Bounds on the magnetization curve of the spin-1/2 Heisenberg antiferromagnet on a six-coordinated tetragonal net, J = (2/3, 1)

Spins 1/2 sit on an infinite six-coordinated tetragonal net. Its 3D cell has four sites (A1 to A4), and A2(0,0,−1) is A2 shifted by (0,0,−1) cells. Each cell's twelve bonds form two symmetry classes:
class 1, J₁ = 2/3: A1–A2, A1–A2(0,0,−1), A1–A3, A1–A3(0,0,1), A2–A4, A2–A4(0,0,1), A3–A4, A3–A4(0,0,−1) (making one-dimensional strands)
class 2, J₂ = 1: A1–A2(0,1,0), A1–A3(1,0,0), A2–A4(1,0,0), A3–A4(0,1,0) (making squares)
H = Σ J Sᵢ·Sⱼ − h Σ Sᶻᵢ counts each bond once, with ħ = 1. Bound the ground-state energy per site e at every h ≥ 0, and the field h* at which all spins become polarized.

Decimal bounds and ranges are rounded outwards (lower ends down, upper ends up). Gaps and the trial energy's size come from the rounded bounds.

Let c₁, c₂ be the mean of ⟨S·S⟩ over each class, and m that of ⟨Sᶻ⟩. Then e = (4/3)c₁ + c₂ − hm. A piece with total spin T has Tᶻ ≤ T, so any rising line under its levels, plotted against T, is an operator inequality in Tᶻ. Averaged over the piece's symmetry copies, it holds for these means in any state. S₁, S₂, … are a piece's spins as listed, and a sum of spins shares its letter with its quantum number.

The bond A1–A2 has levels −3/4, 1/4 at T = 0, 1, so c₁ ≥ max[−3/4, 2m − 3/4].
The bond A1–A2(0,1,0) likewise gives c₂ ≥ max[−3/4, 2m − 3/4].
(a) On the six-arm star {A1, A2, A3, A2(0,1,0), A2(0,0,−1), A3(1,0,0), A3(0,0,1)}, K = S₂+…+S₇ and T = S₁+K give S₁·K = (1/2)T(T+1) − (1/2)K(K+1) − 3/8. Its lowest level for each T is −1, −3/2, −2, 3/2 at T = 1/2, 3/2, 5/2, 7/2, and Tᶻ averages to 7m. So
  4c₁ + 2c₂ ≥ max[−2, (49/2)m − 43/4].
(b) On the square {A1, A4(1,0,0), A2, A3(1,0,0)} (opposite corners first), K = S₁+S₂, L = S₃+S₄ and T = K+L give K·L = (1/2)T(T+1) − (1/2)L(L+1) − (1/2)K(K+1). Its lowest level for each T is −2, −1, 1 at T = 0, 1, 2, and Tᶻ averages to 4m. So
  2c₁ + 2c₂ ≥ max[−2, 4m − 2, 8m − 3].

Minimizing e under these, with c₁ ≤ 1/4, c₂ ≤ 1/4 and |m| ≤ 1/2, gives a broken line:
h | optimal c₁, c₂ | optimal m | e ≥
0 to 2/3 | −1/8, −3/4 | 0 | −11/12
2/3 to 4/3 | −1/4, −1/2 | 1/8 | −5/6 − (1/8)h
4/3 to 8/3 | −3/8, −1/4 | 3/16 | −3/4 − (3/16)h
8/3 to 14/3 | −1/4, −1/4 | 1/4 | −7/12 − (1/4)h
above 14/3 | 1/4, 1/4 | 1/2 | 7/12 − (1/2)h
As e is concave in h, and its slope is at least −1/2, only the corners need proof, each by a positive combination of the inequalities:
  h = 0: e = (1/3)c₂ + (2/3)(2c₁ + c₂) ≥ −1/4 − 2/3 = −11/12
  h = 2/3: e = (1/3)(c₂ − 2m) + (2/3)(2c₁ + c₂) ≥ −1/4 − 2/3 = −11/12
  h = 4/3: e = (1/3)(2c₁ + c₂) + (2/3)(c₁ + c₂ − 2m) ≥ −1/3 − 2/3 = −1
  h = 8/3: e = (1/3)(c₁ − 2m) + (c₁ + c₂ − 2m) ≥ −1/4 − 1 = −5/4
  h = 14/3: e = (4/3)(c₁ − 2m) + (c₂ − 2m) ≥ −1 − 3/4 = −7/4

Trial states give upper bounds. In the cone state the spins have azimuth 0° at A1, 180° at A2, 180° at A3, 0° at A4 in every cell, and one polar angle θ. So e ≤ −(7/12) sin²θ + (7/12) cos²θ − (1/2)h cos θ, which is least at cos θ = (3/14)h, up to 1.
State 1 has A1 and A4 down and the rest up: c₁ = −1/4, c₂ = −1/4 and m = 0, so e ≤ −7/12.
State 2 has all spins up: c₁ = 1/4, c₂ = 1/4 and m = 1/2, so e ≤ 7/12 − (1/2)h.

The pieces are added one at a time below. Gaps are relative to 0.583, the size of the trial energy at h = 0. The last column is what the inequalities allow once e is at most the trial energy, before that is rounded.
h | e ≥ from bonds | with (a) | with (b) | e ≤ | gap | m over its saturated value
0 | −1.750 | −0.917 | −0.917 | −0.583 (state 1) | 57% | ≤ 0.50
1 | −1.750 | −0.987 | −0.959 | −0.636 (cone) | 55% | ≤ 0.61
2 | −1.750 | −1.195 | −1.125 | −0.797 (cone) | 56% | ≤ 0.72
3 | −1.750 | −1.403 | −1.334 | −1.065 (cone) | 46% | 0.12 to 0.83
4 | −1.750 | −1.612 | −1.584 | −1.440 (cone) | 25% | 0.33 to 0.93

Above h = 14/3 the lower bound equals the polarized state's energy, so h* ≤ 14/3 < 4.667. The cone is lower than that state up to h = 14/3. So h* = 14/3 exactly.